Closed-walk bounds for the Γ-matrix Kitaev model on a five-coordinated tetragonal net, K = (3, 3, 1)

Spins 3/2, each with five anticommuting Hermitian matrices Γ that square to 1, sit on an infinite five-coordinated tetragonal net. Its 3D cell has eight sites (A1 to A8), and A7(1,1,0) is A7 shifted by (1,1,0) cells. Each cell's 20 bonds form three symmetry classes:
class 1, K₁ = 3: A1–A3, A1–A4, A2–A7(1,1,0), A2–A8(1,0,−1), A3–A5, A4–A5, A6–A7, A6–A8(0,−1,−1) (making squares)
class 2, K₂ = 3: A1–A3(0,1,0), A1–A4(1,0,−1), A2–A7(1,0,0), A2–A8, A3–A5(1,0,0), A4–A5(0,1,1), A6–A7(1,0,0), A6–A8 (making squares)
class 3, K₃ = 1: A1–A2, A3–A7(1,0,1), A4–A8(0,0,1), A5–A6 (making dimers)
A site uses a different Γ for each of its bonds in H = Σ K ΓᵢΓⱼ. Bound the ground-state energy per site, e, without assuming a flux sector.

Bounds are rounded outwards (lower ones down, upper ones up). Gaps come from the printed bounds.

Kitaev's mapping turns H into free Majorana fermions with conserved bond signs uᵢⱼ = −uⱼᵢ = ±1. For the best signs, e = −⟨|ε|⟩/2, averaged over the eigenvalues ε of Mᵢⱼ = iKuᵢⱼ. Row sums show |ε| ≤ 13. The moments μₙ = ⟨εⁿ⟩ count closed walks, and odd loops cancel against their reverses. Let w₁, w₂, w₃, w₄, w₅, w₆, w₇ be the mean product of iu around these loops, from −1 (π flux) to 1:
w₁: A1–A3–A5–A4, two squares a cell
w₂: A2–A8–A6–A7(1,0,0), two squares a cell
w₃: A1–A2–A8–A6–A5–A4, eight hexagons a cell
w₄: A1–A2–A7(1,0,0)–A6(1,0,0)–A5(1,0,0)–A3, eight hexagons a cell
w₅: A1–A2–A8–A6–A5–A3, eight hexagons a cell
w₆: A3–A5–A6–A7(1,0,0)–A6(1,0,0)–A5(1,0,0), eight hexagons a cell
w₇: A1–A2–A8–A4(0,0,−1)–A5(0,1,0)–A3(0,1,0), eight hexagons a cell
With ΣK² = 37 at A1,
  μ₂ = 37
  μ₄ = 2413 + 162w₁ + 162w₂
  μ₆ = 186949 + 27216w₁ + 27216w₂ + 972w₃ + 972w₄ + 972w₅ + 972w₆ + 972w₇
  μ₈ = 15824737 + 3566592w₁ + 3566592w₂ + 238464w₃ + 238464w₄ + 238464w₅ + 238464w₆ + 238464w₇ + 909792v
where −1 ≤ v ≤ 1 averages the 232 further loops a cell that 8 steps can trace.

Cauchy–Schwarz gives e ≥ −√μ₂/2 ≥ −3.0414. An even polynomial that touches t = |ε| from above at 4 and 8 uses more:
  180224 + 19200t² − 192t⁴ + t⁶ − 110592t = (t − 4)²(t − 8)²(176 + 24t + t²) ≥ 0.
Averaging gives 110592⟨|ε|⟩ ≤ 614277 − 3888w₁ − 3888w₂ + 972w₃ + 972w₄ + 972w₅ + 972w₆ + 972w₇, which is at most 626913, at w₁ = −1, w₂ = −1, w₃ = 1, w₄ = 1, w₅ = 1, w₆ = 1 and w₇ = 1. So e ≥ −23219/8192 > −2.8344.

For a trial sector, take u = 1 along each bond as listed, but −1 on A1–A4, A6–A8(0,−1,−1), A1–A3(0,1,0), A2–A8, A5–A6, A3(0,1,0)–A5(0,1,0), A6(0,1,0)–A7(0,1,0), A4(0,1,0)–A5(0,2,1) and A6(0,1,0)–A8(0,1,0), repeated by (1,0,0), (0,2,1) and (0,0,1). Then w₁ = −1, w₂ = −1, w₃ = 1/2, w₄ = 1/2, w₅ = −1/2, w₆ = 1/2 and w₇ = 1/4, and this sector has μ₄ = 2089 and μ₆ = 133732. Hölder's inequality gives e ≤ −√(μ₂³/μ₄)/2 ≤ −2.4620, and polynomials under |ε| of degree 8 and 32 give −2.6361 and −2.7330. An uncertified band sum is −2.7421.

Any even polynomial above |ε| on [0, 13] bounds e from below once every loop is given its worst flux. A linear program picks one of each degree, and Sturm's theorem checks it. The last two columns describe the uncertified optimum, and like the gap they use the loop relations.
degree | loop types | e ≥ | with loop relations | relative gap to −2.7330 | touches at t | w₁, w₂, w₃, w₄
2 | 0 | −3.0414 | −3.0414 | 11% | 6.1 | –
4 | 2 | −2.9548 | −2.9548 | 8.1% | 5.6, 13.0 | −1, −1
6 | 7 | −2.8325 | −2.8233 | 3.3% | 3.7, 8.2 | −1, −1, 1, 1
8 | 26 | −2.8325 | −2.8105 | 2.8% | 3.4, 8.0, 13.0 | −1, −1, 1, 1
10 | 212 | −2.8325 | −2.7804 | 1.7% | 2.7, 6.9, 9.2 | −0.92, −0.92, 0.92, 0.92
Loops of types 1 and 3 merge into one of type 5, whose sign is their product. That relation requires −w₁ + w₃ + w₅ ≤ 1. Without the relations, the optimum at degree 6 has w₁ = −1, w₃ = 1 and w₅ = 1, which makes the left side 3.

The best lower bound is the table's entry for degree 10 with loop relations, from a separate polynomial that isn't printed. So −2.7804 ≤ e ≤ −2.7330. At degree 10 with the loop relations, w₂ ≥ 0.74 would force e ≥ −2.7329, so over 13% of those squares have π flux. The 0.0474 between the bounds is too wide for this energy argument to fix the sign of w₁, w₂ or w₃. Only w₁, w₂ and w₃ were tested in this way.